Density-matrix bounds for NF⁺ as its bond stretches, (11e, 8o)

The bond length is set to r = 1, 1.17, 1.4, 1.7, 2, 2.3 and 2.9 Å. At each point H is the Coulomb Hamiltonian of 11 electrons in the 8 natural orbitals of a ²B₁ CASSCF/cc-pVDZ solution, with 2 inner orbitals (2 a₁) kept full. This finite model is defined by its integrals in double precision, and its lower bounds say nothing about the continuum.

Orbitals at 1.17 Å (C2v labels; main atomic weights):
1 (a₁): F 2sσ
2 (a₁): σ on N; N 2s 82%, F 2p 10%
3 (b₁): π; F 2p 85%, N 2p 14%
4 (a₁): σ; F 2p 59%, N 2p 37%
5 (b₂): π; F 2p 79%, N 2p 20%
6 (b₁): π*; N 2p 86%, F 2p 14%
7 (b₂): π*; N 2p 75%, F 2p 19%
8 (a₁): σ*; N 2p 48%, F 2p 25%

E(r) is H's lowest doublet eigenvalue, in millihartree (mEh) from −153.323 hartree. The correlation energy will mean its depth below Φ, the high-spin determinant of these orbitals with most weight in that state. How do the lower bounds hold up along this path, and what do they prove about its shape?

Energy bounds are rounded outwards (lower ones down, upper ones up). The gaps and percentages that follow come from the printed numbers.

⟨H⟩ is linear in the one- and two-electron density matrices (the moments), so its minimum under conditions that every state obeys is a lower bound, here certified in interval arithmetic. The minimizing moments are called the optimum. With annihilators a, occupations n = a†a and their total N, ⟨B†B⟩ ≥ 0 for any linear combination B of monomials aa (D), a†a† (Q) or a†a (G). For aaa (T1) or a†aa (T2), the three-electron terms cancel in ⟨B†B + BB†⟩ ≥ 0. With S_z = S = 1/2, the sum rules are ⟨X(N↑ − 6)⟩ = ⟨X(N↓ − 5)⟩ = ⟨XS₊⟩ = 0 for X = 1 or a†a.

Full CI gives the trial state Ψ (²B₁), which is numerically exact, so the gaps below are the lower bounds' own slack.
r | natural occupations | weight of Φ | correlation energy | E ≤
1 Å | 2.00 1.99 1.99 1.98 1.96 1.01 0.04 0.02 | 0.96 | 95.7 | −40.655
1.17 Å | 2.00 1.99 1.98 1.97 1.95 1.02 0.06 0.04 | 0.94 | 122 | −122.078
1.4 Å | 2.00 1.98 1.98 1.93 1.90 1.02 0.11 0.08 | 0.90 | 162 | −88.164
1.7 Å | 2.00 1.98 1.98 1.85 1.76 1.02 0.26 0.16 | 0.76 | 231 | −18.63
2 Å | 2.00 2.00 1.97 1.85 1.43 1.00 0.57 0.17 | 0.52 | 336 | 21.75
2.3 Å | 2.00 2.00 1.97 1.95 1.15 1.00 0.85 0.08 | 0.40 | 391 | 37.9
2.9 Å | 2.00 2.00 2.00 1.96 1.02 1.00 0.98 0.04 | 0.37 | 389 | 48.8
At 2 Å, 2.3 Å and 2.9 Å, Φ is a poor reference. It may lie well above the Hartree–Fock determinant, which would make the relative gaps there look smaller.

Lower bounds, with each gap as a share of the correlation energy:
r | DQ | DQG | DQG+T1 | DQG+T1+T2
1 Å | −362 (336%) | −46.13 (5.7%) | −44.42 (3.9%) | −40.858 (0.21%)
1.17 Å | −589 (383%) | −130.10 (6.6%) | −127.73 (4.6%) | −122.608 (0.43%)
1.4 Å | −775 (424%) | −101.32 (8.1%) | −98.19 (6.2%) | −90.069 (1.2%)
1.7 Å | −928 (394%) | −43.9 (11%) | −40.6 (9.5%) | −26.30 (3.3%)
2 Å | −975 (297%) | −13.5 (10%) | −10.0 (9.4%) | 5.07 (5.0%)
2.3 Å | −1012 (269%) | 3.5 (8.8%) | 7.7 (7.7%) | 17.3 (5.3%)
2.9 Å | −1120 (300%) | 9.6 (10%) | 15.6 (8.5%) | 21.3 (7.1%)
mean seconds | 0.6 | 0.8 | 1.5 | 11

Next is the DQG optimum, uncertified. An eigenvalue is the least value of a condition's mean square over B with coefficients of norm 1 (– if above −10⁻⁵). At 1.7 Å, 2 Å, 2.3 Å and 2.9 Å another doublet is so close that the optimum may resemble a mixture of states.
r | DQG gap | largest difference from Ψ's occupations | T1 eigenvalue | T2 eigenvalue | gap closed by T1
1 Å | 5.475 | 0.0054 | −0.0027 | −0.0049 | 31%
1.17 Å | 8.022 | 0.011 | −0.0049 | −0.0083 | 30%
1.4 Å | 13.156 | 0.026 | −0.0099 | −0.014 | 24%
1.7 Å | 25.27 | 0.090 | −0.017 | −0.026 | 13%
2 Å | 35.25 | 0.18 | −0.025 | −0.048 | 9.9%
2.3 Å | 34.4 | 0.37 | −0.044 | −0.061 | 12%
2.9 Å | 39.2 | 0.55 | −0.056 | −0.038 | 15%

At 1.17 Å, Ψ has the leading weights |22222100⟩ 0.943, |22211111⟩ 0.013, |22220120⟩ 0.013 (digits are occupations of that point's natural orbitals, in order). The DQG optimum violates T1, for example on orbitals 2 [σ on N], 5 [π] and 7 [π*]. Take B₁ = a₅↓a₂↓a₂↑ and B₂ = a₇↓a₇↑a₅↓ (braces are anticommutators).
rounded mean of | Ψ | DQG
{B₁†, B₁} = n₂↑n₂↓n₅↓ + (1−n₂↑)(1−n₂↓)(1−n₅↓) = 1 − n₂↑ − n₂↓ − n₅↓ + n₂↑n₂↓ + n₂↑n₅↓ + n₂↓n₅↓ | 0.9675 | 0.9695
{B₂†, B₂} = n₅↓n₇↑n₇↓ + (1−n₅↓)(1−n₇↑)(1−n₇↓) | 0.0052 | 0.0023
{B₁†, B₂} = [n₅↓ + (1−n₅↓)]a†₂↑a†₂↓a₇↓a₇↑ = a†₂↑a†₂↓a₇↓a₇↑ | −0.0633 | −0.0733
In the last column the cross term's size exceeds the Cauchy–Schwarz limit √(0.9695×0.0023) = 0.0472. For B = B₁ + 9B₂, ⟨B†B + BB†⟩ = 0.9695 + 81×0.0023 − 18×0.0733 = −0.1636, against 0.2493 in Ψ. Alone, this 2×2 block gives E ≥ −129.94, closing 2.0% of the gap.

That optimum also violates T2, for example on orbitals 2 [σ on N], 5 [π] and 7 [π*]. Take B₁ = a†₇↑a₅↓a₂↑ and B₂ = a†₂↓a₇↓a₅↓.
rounded mean of | Ψ | DQG
{B₁†, B₁} = n₂↑n₅↓(1−n₇↑) + (1−n₂↑)(1−n₅↓)n₇↑ = n₇↑ + n₂↑n₅↓ − n₂↑n₇↑ − n₅↓n₇↑ | 0.9555 | 0.9525
{B₂†, B₂} = (1−n₂↓)n₅↓n₇↓ + n₂↓(1−n₅↓)(1−n₇↓) | 0.0061 | 0.0039
{B₁†, B₂} = −[n₅↓ + (1−n₅↓)]a†₂↑a†₂↓a₇↓a₇↑ = −a†₂↑a†₂↓a₇↓a₇↑ | 0.0633 | 0.0733
In the last column the cross term's size exceeds the Cauchy–Schwarz limit √(0.9525×0.0039) = 0.0609. For B = B₁ − 10B₂, ⟨B†B + BB†⟩ = 0.9525 + 100×0.0039 − 20×0.0733 = −0.1235, against 0.2995 in Ψ. Alone, this 2×2 block gives E ≥ −130.05, closing 0.6% of the gap.

At 2.9 Å, where the DQG gap is largest in mEh, Ψ has the leading weights |22222100⟩ 0.374, |22220120⟩ 0.359, |22221110⟩ 0.246. The DQG optimum violates T1, for example on orbitals 6 [N 2pπ] and 8 [N 2pσ]. For B = a₈↑a₆↓a₆↑, {B†, B} = n₆↑n₆↓n₈↑ + (1−n₆↑)(1−n₆↓)(1−n₈↑) = 1 − n₆↑ − n₆↓ − n₈↑ + n₆↑n₆↓ + n₆↑n₈↑ + n₆↓n₈↑ has the rounded mean 0.000 in Ψ, but −0.053 in that optimum. Alone, this inequality gives E ≥ 10.3, closing 1.8% of the gap.

That optimum also violates T2, for example on orbitals 1 [F 2pπ] and 4 [N 2sσ]. For B = a†₄↑a₄↓a₁↓, {B†, B} = n₁↓(1−n₄↑)n₄↓ + (1−n₁↓)n₄↑(1−n₄↓) = n₄↑ − n₁↓n₄↑ + n₁↓n₄↓ − n₄↑n₄↓ has the rounded mean 0.000 in Ψ, but −0.012 in that optimum. Alone, this inequality gains next to nothing.

One point's lower bound and another's upper bound enclose E(2.9 Å) − E(1.17 Å), which the trial energies put at 170.878.
conditions | at least | at most | width over that
DQG | 9.6 − (−122.078) = 131.678 | 48.8 − (−130.10) = 178.9 | 28%
DQG+T1 | 15.6 − (−122.078) = 137.678 | 48.8 − (−127.73) = 176.53 | 23%
DQG+T1+T2 | 21.3 − (−122.078) = 143.378 | 48.8 − (−122.608) = 171.408 | 16%
DQG proves that 1.17 Å is the lowest of these points in this orbital space, whereas DQ cannot rule out 1 Å, 1.4 Å, 1.7 Å, 2 Å, 2.3 Å or 2.9 Å.